Eight impenetrable particles of unequal masses

Point particles of masses 3, 4, 2, 2, 2, 6, 6 and 6 keep that order in a hard box of length 1. H = −Σ(1/mᵢ)∂ᵢ², and ψ vanishes at every contact, so this is a billiard in an 8-simplex. Bound its ground energy E, in units of π².

Bounds are rounded outwards (lower ones down, upper ones up). Percentages come from the printed bounds.

Equal masses m are free fermions with E = 204/m, and adding mass lowers E, so 34 ≤ E ≤ 102.

Let s₀, …, s₈ be the gaps. Their product φ is positive, and its local energy Hφ/φ, whose minimum is a lower bound (Barta), is 2/(3s₀s₁) + 1/(2s₁s₂) + 1/(s₂s₃) + 1/(s₃s₄) + 1/(s₄s₅) + 1/(3s₅s₆) + 1/(3s₆s₇) + 1/(3s₇s₈). Apply AM–GM with the weights (8, 4, 7, 6, 7, 4, 4, 6)/46. The resulting monomial is least at s = (8, 12, 11, 13, 13, 11, 8, 10, 6)/92, so π²E ≥ 8×46³/(6⁶·8¹⁶·10¹⁰·11²²·12¹⁸·13²⁶·14¹⁴·16⁴·24¹⁶·36⁶)^(1/46), or E ≥ 37.80.

Dropping the kinetic energy of every (k + 1)-th particle turns it into a wall that may stand anywhere. A block between walls costs e/length², and by Hölder the blocks together cost at least (Σ∛e)³. Unequal blocks are triangles and tetrahedra, certified by finite elements. Their e and all cube roots are rounded down.

k | frozen particles | blocks' masses and e | cost
1 | 1, 3, 5, 7 | (4) 1/4; (2) 1/2; (6) 1/6; (6) 1/6 | (0.629 + 0.793 + 0.550 + 0.550)³ ≥ 16.04
1 | 2, 4, 6, 8 | (3) 1/3; (2) 1/2; (2) 1/2; (6) 1/6 | (0.693 + 0.793 + 0.793 + 0.550)³ ≥ 22.64
2 | 1, 4, 7 | (4, 2) 1.821; (2, 6) 1.555; (6) 1/6 | (1.221 + 1.158 + 0.550)³ ≥ 25.12
2 | 2, 5, 8 | (3) 1/3; (2, 2) 5/2; (6, 6) 5/6 | (0.693 + 1.357 + 0.941)³ ≥ 26.75
2 | 3, 6 | (3, 4) 1.450; (2, 2) 5/2; (6, 6) 5/6 | (1.131 + 1.357 + 0.941)³ ≥ 40.31
3 | 1, 5 | (4, 2, 2) 5.629; (6, 6, 6) 7/3 | (1.778 + 1.326)³ ≥ 29.90
3 | 2, 6 | (3) 1/3; (2, 2, 2) 7; (6, 6) 5/6 | (0.693 + 1.912 + 0.941)³ ≥ 44.58
3 | 3, 7 | (3, 4) 1.450; (2, 2, 6) 5.063; (6) 1/6 | (1.131 + 1.717 + 0.550)³ ≥ 39.23
3 | 4, 8 | (3, 4, 2) 5.043; (2, 6, 6) 3.665 | (1.714 + 1.541)³ ≥ 34.48

Each particle moves in k of its k + 1 rows, so E ≥ 16.04 + 22.64 ≥ 38.68, E ≥ (25.12 + 26.75 + 40.31)/2 ≥ 46.09 and E ≥ (29.90 + 44.58 + 39.23 + 34.48)/3 ≥ 49.39. From above, try Πsᵃ, with a power a for each gap.

gap | adjacent Σ1/m | a | Σ(1/m)/(2a − 1) | mean s
s₀ | 1/3 | 5/4 | 2/9 | 3.5/34.5 = 0.101
s₁ | 1/3 + 1/4 = 7/12 | 3/2 | 7/24 | 4/34.5 = 0.116
s₂ | 1/4 + 1/2 = 3/4 | 3/2 | 3/8 | 4/34.5 = 0.116
s₃ | 1/2 + 1/2 = 1 | 7/4 | 2/5 | 4.5/34.5 = 0.130
s₄ | 1/2 + 1/2 = 1 | 7/4 | 2/5 | 4.5/34.5 = 0.130
s₅ | 1/2 + 1/6 = 2/3 | 3/2 | 1/3 | 4/34.5 = 0.116
s₆ | 1/6 + 1/6 = 1/3 | 5/4 | 2/9 | 3.5/34.5 = 0.101
s₇ | 1/6 + 1/6 = 1/3 | 5/4 | 2/9 | 3.5/34.5 = 0.101
s₈ | 1/6 | 1 | 1/6 | 3/34.5 = 0.087

With Σ(2a + 1) = 34.5 and the fourth column's sum, Dirichlet's integral gives π²E ≤ 33.5×32.5×(79/30)/4. A polynomial factor improves on it:

degree | terms | E ≤ | excess over 49.39 | time
0 | 1 | 72.63 | 47% | 10 ms
1 | 9 | 71.41 | 45% | 10 ms
2 | 45 | 66.72 | 35% | 20 ms
3 | 165 | 64.85 | 31% | 60 ms

So 49.39 ≤ E ≤ 64.85, where the lower bound is that of k = 3. The last trial state has the mean gaps (0.095, 0.115, 0.125, 0.139, 0.139, 0.120, 0.095, 0.095, 0.077).